A four-state model of the dipole moment μ_z of HAlN⁻, bounded by hand

HAlN⁻ is linear, in the order H–Al–N along z. It has Al–H = 1.62 Å and Al–N = 1.69 Å. Take the Coulomb Hamiltonian Ĥ of 8 electrons (14 more are frozen) in 8 orbitals: 6σ² 7σ² 2π⁴ of Hartree–Fock (RHF) in aug-cc-pVDZ, and the 4 virtual combinations closest to the STO-3G space. A is the dipole moment μ_z, Σqz over all charges q, about the centre of nuclear charge (in D).

Keep only the RHF determinant Φ and the normalized parts 2π² → 3π² of ĤΦ, 2π → 3π of AΦ and 7σ 2π → 8σ 3π of ĤΦ. In that order, rounding defines a finite model. With rows separated by semicolons, the energy above Φ's, in 0.01 Eh, is
H = [0, 20, 0, 17; 20, 94, 16, 18; 0, 16, 52, 6; 17, 18, 6, 103],
and A = −5.776 + 0.1B, with
B = [0, 0, 61, 0; 0, 80, 73, 0; 61, 73, 40, 48; 0, 0, 48, 118].
Enclose ⟨B⟩ in the lowest eigenvector ψ of H, whose eigenvalue is E₀. Bounds are rounded outwards.

The bounds on s² and 2sΔ, and the second proof's energy U, are rounded up before they are used. Widths and the percentage come from the printed numbers.

Without its first row and column, H has Gershgorin discs that start at 94 − 16 − 18 = 60, 52 − 16 − 6 = 30 and 103 − 18 − 6 = 79. By interlacing, its second eigenvalue is at least β = 30. The discs of B give −142 ≤ B ≤ 222. A trial vector with mean energy U and variance σ² is within an angle of ψ whose sine s obeys s² ≤ σ²/(σ² + (β − U)²). If B has mean b and variance Δ² in it, splitting ψ along and across it gives b − 2sΔ − s²(b + 142) ≤ ⟨B⟩ ≤ b + 2sΔ + s²(222 − b).

Φ itself has U = b = 0, σ² = 20² + 17² = 689 and Δ² = 61² = 3721. So s² ≤ 689/(689 + 30²) ≈ 0.434, 2sΔ ≤ 80.4, and ⟨B⟩ lies in [−143, 177].

First-order perturbation theory gives (1, −20/94, 0/52, −17/103), and 20 times that rounds to v = (20, −4, 0, −3). Then v·v = 425, Hv = (−131, −30, −82, −41) and Bv = (0, −320, 784, −354), so U = −2377/425 ≈ −5.5929, σ² = 26466/425 − U² ≈ 30.992, b = 2342/425 ≈ 5.511 and Δ² = 842372/425 − b² ≈ 1952. So s² ≤ 30.992/(30.992 + 35.593²) ≈ 0.0239, 2sΔ ≤ 13.7, and ⟨B⟩ lies in [−12, 25].

Correcting each entry but the first by its residual over H_ii − U gives (20, −4 + 52.4/99.6, 82/57.6, −3 + 57.8/108.6), and 5 times that rounds to v = (100, −17, 7, −12). Then v·v = 10482, Hv = (−544, 298, 20, 200) and Bv = (427, −849, 4563, −1080), so U = −61726/10482 ≈ −5.88876, σ² = 425140/10482 − U² ≈ 5.8815, b = 102034/10482 ≈ 9.734 and Δ² = 22890499/10482 − b² ≈ 2089. So s² ≤ 5.8815/(5.8815 + 35.889²) ≈ 0.00455, 2sΔ ≤ 6.17, and ⟨B⟩ lies in [2, 17].

A second proof needs no gap. If H + λB − L is positive, its mean in ψ gives λ⟨B⟩ ≥ L − E₀ ≥ L − U, with U = −5.888 from the last v. Each L is just under the lowest eigenvalue of H + λB, found numerically, at the best of 12 round λ of each sign. For λ = 0.05 and L = −5.54 that matrix is [5.54, 20, 3.05, 17; 20, 103.54, 19.65, 18; 3.05, 19.65, 59.54, 8.4; 17, 18, 8.4, 114.44]. Eliminating from the last row up, exactly but shown rounded, leaves [3.0147, 17.3261, 1.8022; 17.3261, 100.7088, 18.3288; 1.8022, 18.3288, 58.9234], then [2.9595, 16.7655; 16.7655, 95.0075], and finally 2.9595 − 16.7655²/95.0075 ≈ 0.001. All pivots are positive, so ⟨B⟩ ≥ (−5.54 + 5.888)/0.05 = 6.96.

For λ = −0.05 and L = −6.51 that matrix is [6.51, 20, −3.05, 17; 20, 96.51, 12.35, 18; −3.05, 12.35, 56.51, 3.6; 17, 18, 3.6, 103.61]. Eliminating from the last row up, exactly but shown rounded, leaves [3.7207, 17.0466, −3.6407; 17.0466, 93.3829, 11.7246; −3.6407, 11.7246, 56.3849], then [3.4856, 17.8037; 17.8037, 90.9449], and finally 3.4856 − 17.8037²/90.9449 ≈ 0.0003. All pivots are positive, so ⟨B⟩ ≤ (−6.51 + 5.888)/(−0.05) = 12.44.

The second proof's interval is 2.7 times narrower than the first proof's best. Together they put ⟨B⟩ in [6.96, 12.44], and this model's ⟨A⟩ in [−5.08, −4.532] D. Diagonalization (uncertified) gives E₀ = −5.935, a second eigenvalue of 47.3 against β = 30, and ⟨B⟩ = 9.742, of whose size the width is 56%. With all ¹A₁ states of these orbitals, ⟨A⟩ would be −4.84; the bounds cover neither the truncation nor the rounding.